Is there a gap in a qubit chain with the moves 001 ↔ 010 ↔ 100 and 011 ↔ 110?

Each site of an infinite chain has the states |0⟩, |1⟩, and H = Σhᵢ, where hᵢ acts on 3 consecutive sites as P₁ + P₂ + (1/2)P₃, with orthogonal projectors on
P₁: |001⟩ − 2|010⟩ + 2|100⟩
P₂: 3|011⟩ − |110⟩
P₃: |111⟩
Bound Δ, the infimum of the positive spectrum over all finite defects and domain walls between zero-energy states.

All bounds are rounded outwards (lower ones down, upper ones up). The percentage width comes from the printed bounds, as does the percentage after “at least”, which is rounded down.

The moves conserve the count N(1). Up to period 3, the repeating pattern on which no term acts is 0.

Upper bounds. H maps a finite defect in such patterns only to other shapes and positions of it, and any positive level among these is at least Δ (z is the Bloch phase per step, tried at ±1). A search of hundreds of defects for low levels gave these examples:
- …000 1 000… only hops, in steps of 1. On it 9H = 9 − 6z − 6z⁻¹ + 2z² + 2z⁻². At z = 1 this is 1/9.
- …000 11 000… reaches more than 1000 shapes. Keeping 3, 10, 40, 200, 1000 of them, always adding the narrowest neighbour (widths up to 4, 11, 41, 201, 1001), and minimizing ⟨H²⟩/⟨H⟩, which ignores zero modes, gives Δ ≤ 0.477, 0.108, 0.0991, 0.0991, 0.0991, the last at z = 1.

On 4 sites, h₁+h₂ splits the strings on which it acts into connected classes:
0001 0010 0100 1000: [[1,−2,2,0], [−2,5,−6,2], [2,−6,8,−4], [0,2,−4,4]]/9, eigenvalues 0 (×2), 1/3, 5/3
0011 0101 0110 1001 1010 1100: [[91,−20,−27,20,0,0], [−20,40,0,−40,0,0], [−27,0,90,0,0,−27], [20,−40,0,50,−20,20], [0,0,0,−20,40,−40], [0,0,−27,20,−40,49]]/90, characteristic polynomial x²(x − 1)²(8100x² − 16200x + 5801), eigenvalues 0 (×2), (90 − 11√19)/90, 1 (×2), (90 + 11√19)/90
0111 1101: [[14,−3], [−3,1]]/10, characteristic polynomial 20x² − 30x + 1, eigenvalues (15 − √205)/20, (15 + √205)/20
1011 1110: [[9,−3], [−3,6]]/10, characteristic polynomial 20x² − 30x + 9, eigenvalues (15 − 3√5)/20, (15 + 3√5)/20
1111: 1

On 5 sites, h₁+h₂+h₃ has these classes:
00001 00010 00100 01000 10000: [[1,−2,2,0,0], [−2,5,−6,2,0], [2,−6,9,−6,2], [0,2,−6,8,−4], [0,0,2,−4,4]]/9, characteristic polynomial x²(9x − 7)(9x² − 20x + 3), eigenvalues 0 (×2), (10 − √73)/9, 7/9, (10 + √73)/9
the 10 strings connected to 00011: eigenvalues 0, 0.0344, 0.215, 0.442, 0.471, …
the 10 strings connected to 00111: eigenvalues 0.00499, 0.205, 0.522, 0.813, …
01111 11011 11110: [[19,−3,0], [−3,10,−3], [0,−3,11]]/10, eigenvalues 7/10, 13/10, 2
10111 11101: [[14,−3], [−3,6]]/10, eigenvalues 1/2, 3/2
11111: 3/2

Lower bounds. Let εₘ be the least nonzero level of m consecutive terms with open ends. Terms more than 2 apart commute, so their products are ≥ 0, and ‖h‖ ≤ 1. Squaring the block and adding its translates, as Knabe did, then gives Δ ≥ (mεₘ − 2²)/(m − 2), which no length below makes positive. More flexibly, a semidefinite program makes Σᵢⱼhᵢhⱼ/(m − |i − j|) − γΣhᵢ/m + Y⊗1 − 1⊗Y ≥ 0 on the block, where Y acts on the excited states of m − 1 terms, within each class of strings that they connect. Over all translates Y cancels and only distant products are missing, so H² ≥ γH and Δ ≥ γ.
m | largest matrix | εₘ ≥ | in the class of | unknowns in Y | γ | seconds
3 | 10 | 0.00498 | 00111 | 20 | fails (≈ −1.1) | 0.02
4 | 20 | 0.0264 | 000111 | 116 | 0.0222 | 0.05
5 | 35 | 0.0409 | 0000111 | 458 | 0.0547 | 0.2
6 | 70 | 0.0485 | 00000111 | 1733 | 0.0555 | 1
7 | 126 | 0.0513 | 000000111 | 6503 | 0.0555 | 40
8 | 252 | 0.0516 | 0000000111 | – | not run | 0.1

What mattered at m = 6. Each version of that inequality is limited by a worst block state (uncertified), whose products at distance 0, 1, … add up to about the best γ, in units of its energy. With Y = 0 it has 1, 3, 21, 33, 16, 26% of its energy on successive terms, whereas Y forces equal shares.
version | % of its energy in the leading parts of h | products by distance | γ
Y = 0 | P₁: 70, P₂: 30 | 1.000, −0.409, −0.891, 0.025, 0.001, ≈0 | none
no products beyond distance 2 | P₁: 81, P₂: 19, the rest: <1 | 1.000, −0.694, −0.314 | none
full | P₁: 100 | 1.0000, −1.0000, 0.0556, ≈0, ≈0, ≈0 | 0.0555

So 0.0555 ≤ Δ ≤ 0.0991, a width of 44% of the upper bound. The level ε₈ ≤ 0.0517, with <1, 1, 8, 26, 26, 19, 17, 3% of its energy on successive terms, lies at least 6.8% below Δ: the ends put it inside the bulk gap.